The vorticity at which a superconducting disc nucleates in a uniform field

The linearized Ginzburg–Landau operator H = (−i∇ − A)² − 6r² acts on the continuum disc r < 1, with ∂ψ/∂r = −½ψ at r = 1. The field is B = 8, so A_φ = 4r. Which angular factor e^(imφ) has the lowest level E, and what is E?

Bounds are rounded outwards (lower ones down, upper ones up). Gaps come from the printed numbers.

The enclosed flux is Φ = 4r² quanta, and sector m has the potential (m − Φ)²/r² − 6r². Since 0 ≤ Φ ≤ 4, any m < 0 or m > 4 has a higher potential everywhere than the nearer of those two, and can't be lowest. Put x = r² and write the radial function as r^|m| f(x). For f > 0 obeying the boundary conditions, a sector's lowest level lies within the range of Hf/f (Barta). When its numerator and denominator are expanded in x^j(1 − x)^(n − j), with n the larger degree, Hf/f is a weighted mean of the ratios of their coefficients. Numerical solutions suggest separating the sectors at 1.9.

m = 2: Hf = −4x f″ − 12f′ − (16 − 10x)f, with f′(1) = −(5/4)f(1).
  f = 31 − 43x + 29x² − 11x³ + 2x⁴, f′ = −43 + 58x − 33x² + 8x³,
  Hf/f = (20 + 70x − 234x² + 274x³ − 142x⁴ + 20x⁵)/(31 − 43x + 29x² − 11x³ + 2x⁴).
The ratios are 20/31 ≈ 0.65, 170/112 ≈ 1.52, 246/167 ≈ 1.47, 192/128 ≈ 1.50, 84/50 ≈ 1.68, 8/8 ≈ 1.00, all below 1.9.

m = 0: Hf = −4x f″ − 4f′ + 10x f, with f′(1) = −(1/4)f(1).
  f = 6 − 3x + x², f′ = −3 + 2x,
  Hf/f = (12 + 44x − 30x² + 10x³)/(6 − 3x + x²).
The ratios are 12/6 ≈ 2.00, 80/15 ≈ 5.33, 94/13 ≈ 7.23, 36/4 ≈ 9.00, all above 1.9.

m = 1: Hf = −4x f″ − 8f′ − (8 − 10x)f, with f′(1) = −(3/4)f(1).
  f = 12 − 16x + 12x² − 5x³ + x⁴, f′ = −16 + 24x − 15x² + 4x³,
  Hf/f = (32 − 40x − 16x² + 80x³ − 58x⁴ + 10x⁵)/(12 − 16x + 12x² − 5x³ + x⁴).
The ratios are 32/12 ≈ 2.67, 120/44 ≈ 2.73, 144/68 ≈ 2.12, 112/55 ≈ 2.04, 54/23 ≈ 2.35, 8/4 ≈ 2.00, all above 1.9.

m = 3: Hf = −4x f″ − 16f′ − (24 − 10x)f, with f′(1) = −(7/4)f(1).
  f = 22 − 36x + 27x² − 11x³ + 2x⁴, f′ = −36 + 54x − 33x² + 8x³,
  Hf/f = (48 + 4x − 216x² + 310x³ − 158x⁴ + 20x⁵)/(22 − 36x + 27x² − 11x³ + 2x⁴).
The ratios are 48/22 ≈ 2.18, 244/74 ≈ 3.30, 280/103 ≈ 2.72, 166/74 ≈ 2.24, 70/27 ≈ 2.59, 8/4 ≈ 2.00, all above 1.9.

m = 4: Hf = −4x f″ − 20f′ − (32 − 10x)f, with f′(1) = −(9/4)f(1).
  f = 28 − 48x + 35x² − 13x³ + 2x⁴, f′ = −48 + 70x − 39x² + 8x³,
  Hf/f = (64 + 136x − 508x² + 510x³ − 194x⁴ + 20x⁵)/(28 − 48x + 35x² − 13x³ + 2x⁴).
The ratios are 64/28 ≈ 2.29, 456/92 ≈ 4.96, 676/123 ≈ 5.50, 442/84 ≈ 5.26, 166/29 ≈ 5.72, 28/4 ≈ 7.00, all above 1.9.

So the ground state has m = 2. Polynomials fitted to flatten Hf/f about the numerical energies, checked exactly, for it and for m = 1, which lies about 0.944 higher:
degree | E ≥ | E ≤ | m = 1 level ≥ | ≤ | E's gap/splitting | seconds
3 | 0.7 | 1.9 | 1.93 | 2.60 | 1.3 | 0.01
4 | 1.30 | 1.44 | 2.274 | 2.351 | 0.15 | 0.01
6 | 1.37072 | 1.37154 | 2.31453 | 2.31506 | 8.7e-4 | 0.02
8 | 1.3711344 | 1.3711373 | 2.3147948 | 2.3147967 | 3.1e-6 | 0.03

The candidate sectors' lowest levels are about 4.969 (m = 0), 2.315 (m = 1), 1.371 (m = 2), 2.472 (m = 3) and 5.702 (m = 4). The commutator bound H ≥ B − 6r² would claim 2, which is false here: it omits a boundary term.

The lowest sector as B is scaled:
factor | m | lower | upper
0.3 | 0 | −1.3225 | −1.3224
0.55 | 1 | −0.3932 | −0.3931
0.85 | 2 | 0.9593 | 0.9594
1 | 2 | 1.3711 | 1.3712
1.1 | 2 | 1.8600 | 1.8601